A band-filling lower bound for the Hubbard model on the face-centred cubic lattice at n = 1

Spin-½ electrons move on an infinite three-dimensional lattice. The bond vectors, in the lattice basis, are (1,0,0), (0,1,0), (0,0,1), (1,0,−1), (1,−1,0), (0,1,−1). Each site has twelve bonds.

  H = −Σ_bonds t T_ij + Σ_sites U d_i,

with T_ij = Σ_σ (c†_iσ c_jσ + h.c.), n_i = n_i↑ + n_i↓ and d_i = n_i↑ n_i↓. Here t = 1 and U = 2. There is n = 1 electron per site, and e is the ground-state energy per site. How well does Pauli's principle for the Hubbard operators bound e?

Bounds are rounded outwards (lower ones down, upper ones up). Gaps and percentages come from the printed numbers.

All sites are equivalent, so a ground state averaged over lattice symmetries and spin rotations has ⟨n_iσ⟩ = 1/2. Split c_σ into ξ_σ = c_σ(1 − n_−σ) and η_σ = c_σ n_−σ. Their mean anticommutators are 1/2 and 1/2, with no cross term. On a site Σ_σ η†η = 2d and ξ†η = 0, so for any μ and λ, H − μN is a quadratic form in (ξ, η). Each level ε of the hopping matrix gives it the block [[ε − μ, ε − λ], [ε − λ, ε − μ + 1]]. Since 0 ≤ A†A ≤ {A, A†} for any sum A of these operators, the matching block of occupations lies between 0 and diag(1/2, 1/2). Its least energy f is the sum of the negative eigenvalues of that diagonal matrix times the form's block. They solve E² − τE + D = 0, with τ the product's trace and D its determinant. With both spins,
  e ≥ μ + 2 avg f(ε),
where avg is the mean over the levels.

The band is ε = −2 cos k₁ − 2 cos k₂ − 2 cos k₃ − 2 cos(k₁ − k₃) − 2 cos(k₁ − k₂) − 2 cos(k₂ − k₃). Let w sum the products of t over the walks of j steps from the origin to each site. By j:
    1: 1 on (−1,0,0), (−1,0,1), (−1,1,0), (0,−1,0), (0,−1,1), (0,0,−1), (0,0,1), (0,1,−1), (0,1,0), (1,−1,0), (1,0,−1), (1,0,0). Σw² = 12.
    2: 12 on (0,0,0); 4 on 18 sites; 2 on 24 sites; 1 on 12 sites. Σw² = 540.
    3: 48 on (0,0,0); 45 on 12 sites; 24 on 6 sites; 18 on 24 sites; 12 on 12 sites; 9 on 24 sites; 6 on 8 sites; 3 on 48 sites; 1 on 12 sites. Σw² = 42240.
    4: 540 on (0,0,0); 360 on 12 sites; 288 on 6 sites; 204 on 24 sites; 148 on 12 sites; 96 on 24 sites; 72 on 8 sites; 52 on 48 sites; 36 on 6 sites; 24 on 36 sites; 16 on 24 sites; 12 on 24 sites; 6 on 24 sites; 4 on 48 sites; 1 on 12 sites. Σw² = 4038300.
    5: 4320 on (0,0,0); 3520 on 12 sites; 2640 on 6 sites; 2080 on 24 sites; 1600 on 12 sites; 1240 on 24 sites; 960 on 8 sites; 710 on 48 sites; 480 on 6 sites; 405 on 12 sites; 370 on 24 sites; 280 on 24 sites; 220 on 24 sites; 160 on 24 sites; 115 on 48 sites; 100 on 24 sites; 50 on 48 sites; 40 on 12 sites; 30 on 24 sites; 25 on 24 sites; 20 on 24 sites; 10 on 48 sites; 5 on 48 sites; 1 on 12 sites. Σw² = 423550512.
The moment M_j = avg ε^j is (−1)^j w at the start, and M_2j = Σw². These and longer walks give M_1 = 0, M_2 = 12, M_3 = −48, M_4 = 540, M_5 = −4320, M_6 = 42240, M_7 = −403200 and M_8 = 4038300.

A site's |t| add up to 12, so x = ε/12 lies in [−1, 1], and any polynomial p(x) ≤ f there gives a bound. It suffices that p ≤ 0, p ≤ τ and p² − τp + D ≥ 0, which exact root isolation confirms. The mean of x^j is M_j/12^j.
  μ = 0.5, λ = 0: τ = ε, D = −0.0625, p = −10.284x² + 6x − 0.894, and 0.5 + 2(−0.894 − 10.284 × 1/12) gives e ≥ −3.0020.
  μ = 1.8, λ = 1.3: τ = ε − 1.3, D = −0.0625, p = −11.972x⁴ − 20.51x³ − 11.203x² + 9.903x − 1.447, and 1.8 + 2(−1.447 − 11.203 × 1/12 − 20.51 × (−1/36) − 11.972 × 5/192) gives e ≥ −2.4453.
  μ = 1.8, λ = 1.3: τ = ε − 1.3, D = −0.0625, p = 14.505x⁶ + 20.436x⁵ − 7.848x⁴ − 23.822x³ − 11.886x² + 10.036x − 1.427, and 1.8 + 2(−1.427 − 11.886 × 1/12 − 23.822 × (−1/36) − 7.848 × 5/192 + 20.436 × (−5/288) + 14.505 × 55/3888) gives e ≥ −2.4196.
For the last, with each entry rounded from its exact value:
ε | τ | D | roots | f | p
−12 | −13.300 | −0.063 | −13.305, 0.005 | −13.305 | −13.306
−9 | −10.300 | −0.063 | −10.306, 0.006 | −10.306 | −10.341
−6 | −7.300 | −0.063 | −7.309, 0.009 | −7.309 | −7.341
−3 | −4.300 | −0.063 | −4.314, 0.014 | −4.314 | −4.354
0 | −1.300 | −0.063 | −1.346, 0.046 | −1.346 | −1.427
3 | 1.700 | −0.063 | −0.036, 1.736 | −0.036 | −0.040
6 | 4.700 | −0.063 | −0.013, 4.713 | −0.013 | −1.983
9 | 7.700 | −0.063 | −0.008, 7.708 | −0.008 | −5.688
12 | 10.700 | −0.063 | −0.006, 10.706 | −0.006 | −0.006

Upper bounds come from trial states. Uncorrelated sites, filled at random so as to minimize just the on-site terms, have energy 0. A Hartree–Fock state with no appreciable local spins and about equal densities on all sites gives e ≤ −2.1132. Separate rods holding 13/24 of the bonds, in matrix-product states of bond dimension 50, give e ≤ −1.4020. A gap is the distance from a lower bound to −2.1132, relative to the energy 2.1132 gained over the uncorrelated sites.

Higher degrees use longer walks:
highest degree allowed | μ | λ | lower bound | gap | seconds
2 | 0.5 | 0 | −3.0020 | 42% | 0.2
4 | 1.8 | 1.3 | −2.4453 | 16% | 0.2
6 | 1.8 | 1.3 | −2.4196 | 14% | 0.2
8 | 1.45 | 0.95 | −2.3486 | 11% | 0.3
12 | 1.33 | 0.85 | −2.2785 | 7.8% | 0.3
16 | 1.43 | 0.94 | −2.2533 | 6.6% | 0.7
24 | 1.36 | 0.87 | −2.2328 | 5.7% | 0.9

Bounding the two parts of H separately gives −2.6535 for the free band (at degree 24) and 0 for the on-site term, a gap of 26%. The table's last row closes 78% of that. With λ = μ, so that no multiple of ξ†η = 0 is added to H − μ Σ c†c, degree 24 gives −2.4350 in place of −2.2328.

Anderson's bound instead spreads one cell of H − μN over equivalent terms of an operator h on the sites 001 010 011 100 101 110, numbered from 1, and takes its lowest level over all particle numbers. Sites are named by position, so 100 is the site at (1,0,0). The best weights, at μ = 1.31, round to
  h = −6(T_12 + T_13 + T_14 + T_15 + T_23 + T_24 + T_26 + T_35 + T_36 + T_45 + T_46 + T_56)/12 + 2(d_1 + d_2 + d_3 + d_4 + d_5 + d_6)/6 − 1.31(n_1 + n_2 + n_3 + n_4 + n_5 + n_6)/6.
With 0, 1, 2, … electrons the lowest levels are about 0.00, −2.22, −4.38, −4.55, −4.72, −4.882, −4.883, −4.879, −4.877, −3.86, −2.85, −1.74, −0.62. The proved minimum gives e ≥ −4.8831 + 1.31 = −3.5731.
Below, U varies, and new upper bounds are from mean-field states.
U | separate parts | degree 24 | cluster | upper bound
0.5 | −2.6535 | −2.5342 | −3.8900 | −2.4882
1 | −2.6535 | −2.4241 | −3.7822 | −2.3632
2 | −2.6535 | −2.2328 | −3.5731 | −2.1132
4 | −2.6535 | −1.9357 | −3.1816 | −1.6132
8 | −2.6535 | −1.5355 | −2.5110 | −0.8259
The cluster never beats the degree-24 bound here.

Result: −2.2328 ≤ e ≤ −2.1132, a gap of 5.7%. The lower bound comes from band filling at degree 24, by a separate certificate that is not shown.